⁵⁵Co in the f7/2–p3/2 shell model with a surface delta force, spin 7/2

⁵⁵Co is modelled as seven protons and eight neutrons outside an inert ⁴⁰Ca core, in the finite basis of the orbits 0f7/2 and 1p3/2 at ε = 0 and 2.1 MeV. They interact only through the surface delta force −4πA δ(Ω₁₂), with all radial integrals set to 1 and A = 0.7 MeV for pairs of isospin 0 and 0.5 MeV for isospin 1. Bound E, the lowest of the 3,542 levels with spin I = 7/2.

Bounds are rounded outwards (lower ones down, upper ones up). Gaps come from the printed numbers, and each set of other percentages is rounded to sum to 100%, counting any unlisted rest.

Diagonal elements of the interaction V, in MeV:
f7/2–f7/2, J = 0…7: −2.00, −1.47, −0.48, −0.69, −0.23, −0.66, −0.12, −1.14
f7/2–p3/2, J = 2…5: −0.96, −1.07, −0.09, −1.87 (T = 0) and −1.03, 0, −0.32, 0 (T = 1)
p3/2–p3/2, J = 0…3: −1.00, −0.84, −0.20, −0.84
Between J = 0 pairs in f7/2, p3/2, V ≈ [−2.00, −1.41; −1.41, −1.00].

Average over all determinants of protons (f7/2)⁷, neutrons (f7/2)⁸. Pair counts times means of the unrounded V, isospin 0 then 1, are 31.5·(−0.9333) + 73.5·(−0.2857) for f7/2–f7/2. With Σε = 0, this centroid, taken without regard to spin, is −50.40.

H is the sum over 105 pairs of V + (ε₁ + ε₂)/14, whose lowest eigenvalues, with their (J, T), are at least −2.907 (0, 1), −2.408 (3, 0), −2.406 (5, 0) and −2.193 (1, 0). So E ≥ 105·(−2.907) ≥ −305.24. By Sasaki's bound one pair state holds at most (15 − 1)/2 = 7 pairs, so filling the multiplets gives E ≥ 21·(−2.907) + 49·(−2.408) + 35·(−2.406) ≥ −263.25.

Minimizing ⟨H⟩ over two-body density matrices that obey necessary conditions gives a lower bound. Coupled to good angular momentum, the matrix has 30 entries, with ⟨I²⟩ = 63/4 (which fixes the spin only on average) and ⟨T²⟩ ≥ 3/4. D, Q and G require ⟨O†O⟩ ≥ 0 for O = aa, a†a† and a†a, and T1 and T2 require ⟨O†O + OO†⟩ ≥ 0 for a†a†a† and a†a†a, in blocks labelled by the rank and isospin of O. Where a row's optimum clearly violates a block not yet imposed, one is named.
conditions | blocks, largest size | E ≥ | gap | violated eigenvalue | time
D | 12, 3 | −197.94 | 2156% | G(1, 0): −8.8 | 20 ms
DQ | 24, 3 | −101.71 | 685% | G(1, 0): −3.5 | 30 ms
DG | 28, 4 | −67.07 | 155% | Q(4, 1): −0.15 | 40 ms
DQG | 40, 4 | −65.90 | 137% | T2(1/2, 1/2): −0.22 | 50 ms
+T1 | 58, 12 | −65.05 | 124% | T2(1/2, 1/2): −0.19 | 90 ms
+T2 | 79, 34 | −60.41 | 53% | – | 0.3 s
From above, diagonalization (24,714 states, 3 s) gives −56.94. So −60.41 ≤ E ≤ −56.94 MeV, with the lower bound from the +T2 row, whose own certificate isn't printed. Gaps to that upper bound are shares of 6.54 MeV, the trial state's gain below the centroid.

In the trial state, the DQG certificate's squares make up its gap of 8.96 MeV (G 81%, Q 19%). Of its 16 G blocks, these matter most. Listed, from unrounded values, are the lowest eigenvalue at the DQ optimum, the MeV lost if the block is dropped, its squares' value in the trial state, and the main transitions in its leading square.
block | eigenvalue | loss | value | transitions
(2, 1) | −0.27 | 2.3 | 1.47 | 49% p3/2→f7/2, 29% f7/2→f7/2, 16% p3/2→p3/2
(3, 1) | −0.83 | 1.6 | 1.69 | 35% f7/2→f7/2, 31% p3/2→p3/2, 24% p3/2→f7/2
(3, 0) | −3.50 | 1.6 | 0.82 | 37% p3/2→f7/2, 30% f7/2→f7/2, 18% p3/2→p3/2
(5, 0) | −1.60 | 0.86 | 0.83 | 54% p3/2→f7/2, 29% f7/2→p3/2, 17% f7/2→f7/2
(1, 0) | −3.50 | 0.35 | 0.28 | 58% f7/2→f7/2, 42% p3/2→p3/2
(2, 0) | −1.60 | 0.31 | 0.27 | 63% p3/2→f7/2, 27% f7/2→p3/2, 6% p3/2→p3/2
(5, 1) | −0.27 | 0.22 | 1.34 | 43% p3/2→f7/2, 35% f7/2→f7/2, 22% f7/2→p3/2
(1, 1) | −1.19 | 0.18 | 0.47 | 68% f7/2→f7/2, 32% p3/2→p3/2

The orbits' occupations (uncertified), and the number of pairs in the fullest J = 0 isotriplet:
optimum | f7/2 | p3/2 | pairs
DQ | 11.00 | 4.00 | 24.39
DQG | 10.87 | 4.13 | 4.03
+T1 | 10.97 | 4.03 | 4.31
+T2 | 12.36 | 2.64 | 2.96
diagonalization | 12.12 | 2.88 | 2.54

With ⟨H⟩ ≤ −56.94 added, the last rung proves that the lowest state has, on average, 9.77 to 14.30 nucleons in f7/2 and 0.70 to 5.23 in p3/2. So f7/2 holds at least 0.70 fewer than the 15 of simple filling.